A donor in a prolate valley

The masses along x, y and z are 1, 1 and 20. In effective atomic units H = ½p_x² + ½p_y² + 0.025p_z² − 1/r. Enclose E, the second level with L_z = m = 2 and odd parity under z → −z, in the 3D continuum.

Bounds are rounded outwards (lower ones down, upper ones up). Gaps and percentages come from the printed numbers.

Lowering every inverse mass to 0.05 leaves a Coulomb level with n = 5, so E ≥ −1/(2·0.05·5²) ≥ −0.40000.

To prove E ≥ ε, show that H − ε has at most one negative eigenvalue. For a share t of the kinetic energy, write H − ε = [t(p² + λ²)/2 − 1/r] + W. The bracket is diagonal in the Sturmians, which are Coulomb functions with the common exponent λ and ⟨1/r⟩ = 1. Its entries are tλn − 1, with n = radial nodes + ℓ + 1, so only the first few are negative. W is a sum of squares ‖Xψ‖². Projecting each Xψ on a few Sturmians can only lower it, and leaves a finite matrix (Bazley–Fox).

Take t = 0.05, λ = 2.25 and ε = −0.12657, so that W = 0.475(p_x² + p_y²) + 0.0000075. Drop the last term, which is positive. Let c₁ to c₉ be ψ's coefficients on (nℓ) = 4f, 5f, 6f, 6h, 7f, 7h, 8f, 8h, 8k. The bracket is nonnegative on all others, and on these it gives
  −0.55c₁² − 0.4375c₂² − 0.325c₃² − 0.325c₄² − 0.2125c₅² − 0.2125c₆² − 0.1c₇² − 0.1c₈² − 0.1c₉².
Projected on n ≤ 7, the term in p_x² + p_y² adds
  2.843(c₁ + 0.3453c₂ − (3/128)c₃ + (21√5/128)c₄ − 0.04992c₅ + 0.1236c₆ − 0.02365c₇ + 0.04500c₈)²
  + 3.131(c₂ + (22√2/75)c₃ − 0.01687c₄ − 0.1446c₅ + 0.3578c₆ − 0.06851c₇ + 0.1303c₈)²
  + 3.135(c₃ − (√5/55)c₄ + (√30/20)c₅ − (√15/220)c₆ − (√330/110)c₇ + 0.3142c₈)²
  + 3.081(c₄ + (7√3/111)c₆ − 0.07038c₈ + 0.5095c₉)²
  + 1.959(c₅ − (√2/22)c₆ + (2√11/11)c₇ − (√13/22)c₈)²
  + 1.323(c₆ + (√26/13)c₈ − 0.1296c₉)²
  + 1.069(c₇)²
  + 1.069(c₈)²
  + 1.069(c₉)².
The sum has the diagonal 2.29, 3.03, 3.35, 3.14, 2.05, 1.60, 1.78, 1.61, 1.79. Eliminating c₉ down to c₁ gives the pivots 1.79, 1.59, 1.69, 1.33, 1.34, 1.60, 1.78, 1.35, 1.23. With no negative pivots, E ≥ −0.12657.

Now every square is projected on n ≤ N + 1 and ℓ ≤ max ℓ + 1. The upper bound is Rayleigh–Ritz's on n ≤ N, with its own λ, and both are checked in interval arithmetic.
N | max ℓ | functions | λ | t | lower | upper | gap/binding | seconds, given λ
5 | 4 | 2 | 2.6 | 0.049 | −0.17 | −0.029 | 3.1 | 0.1
6 | 5 | 4 | 2.3 | 0.049 | −0.130 | −0.031 | 2.2 | 0.07
8 | 7 | 9 | 2 | 0.046 | −0.093 | −0.0382 | 1.2 | 0.07
10 | 9 | 16 | 2 | 0.039 | −0.079 | −0.0414 | 0.82 | 0.07
13 | 12 | 30 | 1.5 | 0.045 | −0.0518 | −0.0438 | 0.18 | 0.08
17 | 13 | 54 | 1.5 | 0.042 | −0.0479 | −0.04484 | 0.067 | 0.09
23 | 15 | 98 | 1.5 | 0.041 | −0.04627 | −0.04531 | 0.021 | 0.1
31 | 18 | 168 | 1 | 0.049 | −0.04588 | −0.04553 | 0.0077 | 0.2
43 | 22 | 310 | 1.2 | 0.049 | −0.045725 | −0.045676 | 0.0011 | 0.4
59 | 27 | 572 | 1.5 | 0.04 | −0.0457033 | −0.0457009 | 5.3e-5 | 1
λ and t are only roughly tuned in each row, so a row can do worse than an earlier bound. The binding energy obeys 0.0457009 ≤ −E ≤ 0.0457033, and relative gaps use its lower end. The earlier lower bounds fall short of the best upper one by 775% (heaviest mass) and 177% (the worked projection).

At N = 43 and ε = −0.045725, W = 0.4755(p_x² + p_y²) + 0.0005p_z² + 0.010445. Without the term in p_x² + p_y², the bound is −0.41; without p_z², the bound is −0.04592.

Keeping only the lowest angular momenta, at N = 43 and the same λ, with t searched afresh:
max ℓ | its weight in ψ at N = 59 (uncertified) | lower | upper
3 | 0.4647 | none found | −0.0292
5 | 0.2060 | none found | −0.0357
7 | 0.1443 | none found | −0.0397
9 | 0.0946 | none found | −0.0423
11 | 0.0509 | none found | −0.0439

The best Ritz function's moments (uncertified) are ⟨1/r⟩ ≈ 0.0914, ⟨x² + y²⟩ ≈ 152, ⟨z²⟩ ≈ 30.6, ⟨p_x² + p_y²⟩ ≈ 0.0727 and ⟨p_z²⟩ ≈ 0.374.

Other levels, bounded the same way:
sector | level | lower | upper | level − E ≥ | ≤
m = 0, even in z | 1 | −1.051166 | −1.051143 | −1.005466 | −1.005439
m = 0, odd in z | 1 | −0.512649 | −0.512641 | −0.466949 | −0.466937
m = 1, even in z | 1 | −0.184272 | −0.184270 | −0.138572 | −0.138566
m = 2, odd in z | 1 | −0.059728 | −0.059726 | −0.014028 | −0.014022

Varying the mass along z:
mass along z | binding at least | at most
6 | 0.034311 | 0.034313
14 | 0.042330 | 0.042332
20 | 0.045700 | 0.045704
28 | 0.048787 | 0.048824